3 + 4 unequal charges on the sphere S² with the Coulomb repulsion 1/r

7 classical particles lie on the unit sphere in ℝ³: 3 of kind A with charge q = 1 and 4 of kind B with charge q = 2. A pair at chord distance r has the energy qq′ times 1/r. Enclose the lowest total energy E₀.

Bounds are rounded outwards (lower ones down, upper ones up). Unless stated otherwise, gaps come from the printed bounds.

With t = x·y = 1 − r²/2, two unit charges have f(t) = 1/(2 − 2t)^(1/2). The zonal polynomials of S² are P₁ = t, P₂ = (3t² − 1)/2, P₃ = (5t³ − 3t)/2, P₄ = (35t⁴ − 30t² + 3)/8, … By the addition theorem, Σ_ij z_i z_j P_k(t_ij) ≥ 0 for any weights z.

First take z = q. Then any h = Σ c_k P_k ≤ f with c₁, c₂, … ≥ 0 gives E₀ ≥ [121c₀ − 19h(1)]/2, as Σq = 11 and Σq² = 19. That is the Delsarte–Yudin problem for M = 121/19 ≈ 6.368 equal particles. If their low multipoles vanished, a particle's partners would have Σ t^j = M⟨t^j⟩ − 1, with the uniform average ⟨t^j⟩, that is −1, 1.1228, −1, 0.2737, … The best h of degree m touches f at the nodes t of their Gauss or Radau rule, with weights w, and proves 9.5 Σ w f. The table uses the unrounded t and w.
m | t (w) | f(t) | lower bound
1 | −0.186 (5.37) | 0.6492 | 33.11
2 | −1 (1.12), 0.028 (4.25) | 0.5000, 0.7173 | 34.269
3 | −0.902 (1.36), 0.057 (4) | 0.5127, 0.7284 | 34.351

A single h touches f at the same t for all pairs, whatever their charges. Instead give pairs of the kinds a and b their own h_ab = c_ab + Σ G_k[a, b] P_k ≤ f. If the matrices G_k are positive semidefinite, each multipole term T_k = ½ Σ_ij q_i q_j G_k[a_i, a_j] P_k(t_ij) is nonnegative, and E is a constant plus Σ_pairs qq′(f − h_ab) + Σ T_k. A certificate of degree 3, checked in interval arithmetic, is
h_AA = 0.81769 + 0.5064 P₁ + 0.2618 P₂ + 0.0912 P₃
h_AB = 0.79429 + 0.4325 P₁ + 0.1784 P₂ + 0.0421 P₃
h_BB = 0.76722 + 0.3694 P₁ + 0.1216 P₂ + 0.0195 P₃
The G_k pass an exact positivity test, with determinants 7.9×10⁻⁶, 8.3×10⁻⁶, 6.0×10⁻⁶. The constant is qq′c_ab for each pair, less ½q² Σ_k G_k[a, a] for each particle:
E₀ ≥ 3 × 0.81769 + 24 × 0.79429 + 24 × 0.76722 − 1.5 × 0.8594 − 8 × 0.5105 = 34.55621.

Semidefinite programs give the best certificates. The middle columns are the dual optimum's nearest shell with at least 0.05 partners, as t (partners), and are uncertified.
degree | A around A | A around B | B around B | lower bound | seconds
1 | −0.03 (2) | −0.136 (3) | −0.254 (3) | 33.16 | 0.09
2 | 0.276 (2) | 0.108 (2.1) | −0.096 (2.64) | 34.382 | 0.1
3 | 0.444 (0.71) | 0.179 (2.3) | −0.115 (2.38) | 34.5576 | 0.2
4 | 0.444 (0.71) | 0.179 (2.3) | −0.115 (2.38) | 34.5576 | 0.2
7 | 0.448 (0.56) | 0.177 (2.4) | −0.104 (2.23) | 34.5604 | 0.4
14 | 0.445 (0.64) | 0.176 (2.35) | −0.1 (2.25) | 34.5611 | 0.7

The best of 800 numerical descents (point group C2v) has its nearest pairs in these ranges (up to four in a row).
pairs | t (partners) | energy of all such pairs
A around A | 0.48 (1.33), −0.54 (0.67) | 2.53102
A around B | 0.27 (0.5), 0.13 (0.5), 0.06 (1), −0.72 (0.5) | 16.37784
B around B | 0.02 (0.5), −0.1 (2), −0.96 (0.5) | 15.68901
So 34.5611 ≤ E₀ ≤ 34.5979. Relative to the correlation energy (the 16.40 saved over random positions), the gap is 1.5% with a single h of degree 3, and with matrices 8.8% at degree 1, 1.3% at 2, 0.25% at 3, 0.25% at 4, 0.23% at 7 and 0.22% at 14.

From unrounded values, the last gap comes from f − h on AB pairs (42%), T₂ (18%), f − h on AA pairs (13%), f − h on BB pairs (10%) and other terms, each no larger (17% in all). In the degree-14 certificate, the top eigenvectors of G₁, G₂, …, times the charges, weight a B 1.7, 1.35, 0.9 times as much as an A, against the charge ratio 2.